Choosing moments to bound the energy of the anion of 1,2-dihydro-1,2-azaborine in the extended Hubbard model

The neutral parent is C₄H₆BN, with the SMILES B1C=CC=CN1. Its six heavy atoms, numbered in that order, have one π orbital each, and the six bonds are 1–2–3–4–5–6 and 1–6. The Hamiltonian is H = −t Σ hᵢⱼ + Σ εᵢnᵢ + U Σ nᵢ↑nᵢ↓ + V Σ (nᵢ − zᵢ)(nⱼ − zⱼ), where hᵢⱼ = Σσ (c†ᵢσ cⱼσ + h.c.) hops along a bond. Here t = 1, U = 3 and V = 0.5 on the bonds, so energies are in units of t. The site energy εᵢ is 2.5 on boron 1, −3 on nitrogen 6, and 0 elsewhere. The core charge zᵢ is 0 on atom 1, 2 on atom 6, and 1 elsewhere.

E₀ is the lowest energy of this finite lattice model with seven π electrons. Which of nine families of constraints raise a lower bound on it most cheaply?

Bounds are rounded outwards (lower ones down, upper ones up). Unless stated otherwise, gaps and percentages come from the printed numbers.

The Hückel levels are −3.494, −1.565, −0.687, 0.652, 1.539 and 3.055, so seven free electrons leave an open shell, with one in the orbital at 0.652, at a total of −10.84. With the interaction, the best determinant found gives E₀ ≤ −4.4743, and a Lanczos vector of spin 1/2 over 300 determinants gives E₀ ≤ −4.8163. Their difference, 0.3420, serves as the correlation energy.

A ground state chosen with total Sᶻ = ½ makes the matrix ⟨A†B⟩ positive semidefinite for A, B in any list of operators, and has ⟨A†(Σnᵢ − 7)⟩ = ⟨A†(Sᶻ − ½)⟩ = 0, so the least ⟨H⟩ under these conditions is a lower bound. The first list has 1, cᵢσ, nᵢ, nᵢ↑nᵢ↓, cᵢ↑cᵢ↓, the spins Sᵢ and their adjoints. There are 213 unknown moments, and the bound is −6.7445. No state has the optimal moments found. They make atom 2 empty, single and double with probabilities p₀ = 0.000, p₁ = 0.957 and p₂ = 0.043, for which Cauchy–Schwarz limits √(⟨h₁₂⟩² + ⟨h₂₃⟩²) to √(8p₁)(√p₀ + √p₂) = 0.57, yet they have √(1.545² + 1.091²) = 1.89.

At atom 1 the equations of motion are
  [c₁↑, H] = 2.5c₁↑ − c₂↑ − c₆↑ + 3n₁↓c₁↑ + φc₁↑,
  [n₁↓c₁↑, H] = 5.5n₁↓c₁↑ + φn₁↓c₁↑ − (n₁↓c₂↑ − S⁻₁c₂↓ + c†₂↓c₁↑c₁↓) − (n₁↓c₆↑ − S⁻₁c₆↓ + c†₆↓c₁↑c₁↓),
where φ = 0.5(n₂ − 1) + 0.5(n₆ − 2) is the potential of the other atoms.
They suggest some of these nine candidates, each taken together with adjoints, spin-rotated images and i ↔ j:
- Hubbard operators: nᵢ↓cᵢ↑ on the 6 atoms
- bond hops: c†ᵢσ cⱼσ′ on the 6 bonds
- spin-dressed electrons: Sᶻᵢcⱼ↑ + S⁻ᵢcⱼ↓ on the 6 bonds
- charge-dressed electrons: nᵢcⱼ↑ on the 6 bonds
- pair-dressed holes: c†ⱼ↓cᵢ↑cᵢ↓ on the 6 bonds
- spin twists: Sᵢ×Sⱼ on the 6 bonds
- spin-dressed Hubbard operators: Sᶻᵢ(nⱼ↓ − ½)cⱼ↑ + S⁻ᵢ(nⱼ↑ − ½)cⱼ↓ on the 6 bonds
- distant spin dressings: Sᶻᵢcₖ↑ + S⁻ᵢcₖ↓ on the 6 pairs i, k two bonds apart
- three-site density matrices: ρ ⪰ 0 on the 6 connected triples

Each round tries every candidate left. The table gives the share of the remaining gap that it closes, and in brackets the moments that it adds. Of those that close at least 2% and a third of the round's largest share, the best per added moment is kept. A row ends when its family is kept. We stop after six rounds. Figures for sets whose bounds aren't printed use unrounded values.

candidate | round 1 | round 2 | round 3 | round 4 | round 5 | round 6
Hubbard operators | 62% (90)
bond hops | 84% (372) | 65% (348) | 17% (312) | 3% (258) | 1% (246) | 0% (204)
spin-dressed electrons | 0.2% (258) | 23% (318) | 64% (486)
charge-dressed electrons | 43% (240) | 69% (300)
pair-dressed holes | 39% (216) | 7% (288) | 41% (444) | 42% (600)
spin twists | <0.1% (60) | 0% (60) | 0% (60) | 0.1% (54) | 0% (54) | 0% (30)
spin-dressed Hubbard operators | 1% (288) | 10% (318) | 36% (546) | 29% (612) | 21% (780) | 23% (600)
distant spin dressings | 0.3% (246) | 9% (294) | 22% (498) | 34% (660) | 36% (786) | 34% (726)
three-site density matrices | 84% (1062) | 77% (990) | 60% (858) | 47% (684) | 43% (540)

round | added | moments | largest block | seconds for the kept set | E₀ ≥ | gap/correlation energy
1 | Hubbard operators | 303 | 17 | 0.1 | −5.5456 | 213%
2 | charge-dressed electrons | 603 | 24 | 0.4 | −5.0419 | 66%
3 | spin-dressed electrons | 1089 | 36 | 2.3 | −4.8968 | 24%
4 | pair-dressed holes | 1689 | 48 | 5.1 | −4.8631 | 14%
5 | three-site density matrices | 2229 | 48 | 12 | −4.8429 | 7.8%
6 | distant spin dressings | 2955 | 60 | 24 | −4.8339 | 5.1%

The spin-dressed electrons work together with the Hubbard operators: they raise the bound by 0.003 in round 1, but by 0.171 in round 2. Once the charge-dressed electrons are in, the gain from three-site density matrices falls from 0.564 to 0.136. Leaving one family out of the final set multiplies its gap by 3.1 (Hubbard operators), 3.7 (charge-dressed electrons), 2.6 (spin-dressed electrons), 1.63 (pair-dressed holes), 1.70 (three-site density matrices) and 1.51 (distant spin dressings).

Here are some uncertified moments of the optima found, beside the trial state's. Spin correlations are left out where the energy needn't fix them yet.

moment | round 1 | round 2 | round 6 | trial state
⟨n₁⟩ | 0.613 | 0.606 | 0.580 | 0.573
⟨n₂⟩ | 1.179 | 1.188 | 1.237 | 1.242
⟨n₃⟩ | 1.159 | 1.153 | 1.146 | 1.145
⟨n₄⟩ | 1.137 | 1.132 | 1.088 | 1.087
⟨n₅⟩ | 1.180 | 1.169 | 1.168 | 1.166
⟨n₁↑n₁↓⟩ | 0.032 | 0.032 | 0.038 | 0.039
⟨n₂↑n₂↓⟩ | 0.262 | 0.266 | 0.317 | 0.322
⟨n₃↑n₃↓⟩ | 0.232 | 0.224 | 0.241 | 0.243
⟨n₄↑n₄↓⟩ | 0.230 | 0.216 | 0.211 | 0.213
⟨n₅↑n₅↓⟩ | 0.225 | 0.213 | 0.231 | 0.230
⟨h₁₂⟩ | 1.276 | 1.256 | 1.340 | 1.353
⟨h₁₆⟩ | 0.898 | 0.865 | 0.791 | 0.785
⟨h₂₃⟩ | 1.016 | 1.011 | 0.938 | 0.932
⟨h₃₄⟩ | 1.153 | 1.127 | 1.203 | 1.208
⟨h₄₅⟩ | 1.216 | 1.135 | 1.204 | 1.212
⟨S₁·S₂⟩ | – | – | −0.255 | −0.255
⟨S₁·S₆⟩ | – | – | −0.071 | −0.068
⟨S₂·S₃⟩ | – | – | −0.107 | −0.100
⟨S₃·S₄⟩ | – | – | −0.256 | −0.255

The mean occupations per one-electron orbital, each rounded on its own, are:

level | round 1 | round 2 | round 6 | trial state
−3.494 | 1.960 | 1.969 | 1.971 | 1.973
−1.565 | 1.966 | 1.955 | 1.931 | 1.933
−0.687 | 1.837 | 1.804 | 1.857 | 1.861
0.652 | 0.895 | 0.864 | 0.982 | 0.989
1.539 | 0.201 | 0.262 | 0.124 | 0.115
3.055 | 0.140 | 0.145 | 0.135 | 0.130

With the multipliers checked in interval arithmetic, the families kept give −4.8339 ≤ E₀ ≤ −4.8163. For other values of V, here is the bracket with the first list and Hubbard operators, and the share of it that one more family closes.

V | 0 | 0.375 | 0.75 | 1.5 | 3
E₀ ≤ | −4.514 | −4.731 | −5.011 | −6.019 | −14.563
E₀ ≥ | −4.811 | −5.345 | −5.990 | −7.882 | −16.445
bond hops | 27% | 60% | 71% | 80% | 78%
spin-dressed electrons | 66% | 30% | 14% | 2% | 12%
charge-dressed electrons | 35% | 65% | 74% | 77% | 95%
pair-dressed holes | 23% | 10% | 4% | 0.1% | 8%
spin twists | 0% | 0% | 0% | 0% | 0%
spin-dressed Hubbard operators | 27% | 13% | 5% | 0.3% | 2%
distant spin dressings | 26% | 11% | 5% | 1% | 2%
three-site density matrices | 66% | 76% | 78% | 79% | 98%